Ground state of 5 logarithmic charges on the real line beside 1 fixed charge

5 classical unit charges move on the real line, with the pair energy −ln|x − x′|. Each also has the energy U(x) = x²/2 − 2x − ln|x|, from a displaced harmonic trap and a charge 1 fixed at 0. Find the lowest energy E₀, and how many charges lie on each side of 0.

Bounds, including the cost of any other n, are rounded outwards (lower ones down, upper ones up). Gaps come from the printed bounds.

With the order fixed, and the number n of charges left of 0, every term is convex, so the energy lies above its tangent plane and a stationary point is that sector's minimum. Following Stieltjes, let y = Π(x − x_i). The force on x_i from the other mobile charges is y″/(2y′), and must equal U′ = x − 2 − 1/x. So xy″ + (−2x² + 4x + 2)y′ vanishes at all 5 zeros of y, and is a multiple of y. The leading power fixes the factor as −10x + λ, with λ still free.

Moving −10xy to the left leaves a tridiagonal eigenvalue problem for λ:
1 ↦ 10x
x ↦ 8x² + 4x + 2
x² ↦ 6x³ + 8x² + 6x
x³ ↦ 4x⁴ + 12x³ + 12x²
x⁴ ↦ 2x⁵ + 16x⁴ + 20x³
x⁵ ↦ 20x⁵ + 30x⁴
The leading minors of λ minus this matrix, by the three-term recursion, are
λ
λ² − 4λ − 20
λ³ − 12λ² − 36λ + 160
λ⁴ − 24λ³ + 36λ² + 880λ − 480
λ⁵ − 40λ⁴ + 340λ³ + 1264λ² − 11680λ − 5120
λ⁶ − 60λ⁵ + 1080λ⁴ − 4096λ³ − 39120λ² + 175680λ + 131200

The last has 6 real roots. Each gives a y with a different n, as isolating its zeros in interval arithmetic shows, so every sector is covered. Σx and E use the unrounded zeros.
λ | Σx | zeros | n | E, at least
−5.524 | 12.762 | 0.808, 1.658, 2.507, 3.392, 4.396 | 0 | −13.683232
−0.658 | 10.329 | −0.705, 1.32, 2.265, 3.204, 4.245 | 1 | −13.2535
5.15 | 7.425 | −1.084, −0.361, 1.89, 2.939, 4.041 | 2 | −10.2905
12.101 | 3.949 | −1.406, −0.692, −0.219, 2.517, 3.749 | 3 | −4.4925
20.052 | −0.026 | −1.693, −0.991, −0.486, −0.15, 3.293 | 4 | 4.4904
28.879 | −4.44 | −1.955, −1.263, −0.747, −0.363, −0.111 | 5 | 17.0527
Each sector attains its E, so −13.683232 ≤ E₀ ≤ −13.683231, with n = 0. Any other n costs at least 0.42 more. For n = 0, y ≈ x⁵ − 12.76x⁴ + 61.17x³ − 136.1x² + 138.4x − 50.09.

Cluster bounds, for comparison. Averaging over all subsets of m charges, E is 20/(m(m − 1)) times the mean energy of a subset in the weaker field tU, with t = (m − 1)/4. The same equation gives a subset's minimum. The last column is the gap per pair, relative to the unit coupling.
m | t | best positions | minimum | factor | lower bound | gap
2 | 1/4 | 1.247, 3.818 | −1.85040 | 10 | −18.504 | 48%
3 | 1/2 | 1.009, 2.503, 4.121 | −4.75575 | 10/3 | −15.853 | 22%
4 | 3/4 | 0.886, 1.962, 3.063, 4.287 | −8.71222 | 5/3 | −14.521 | 8.4%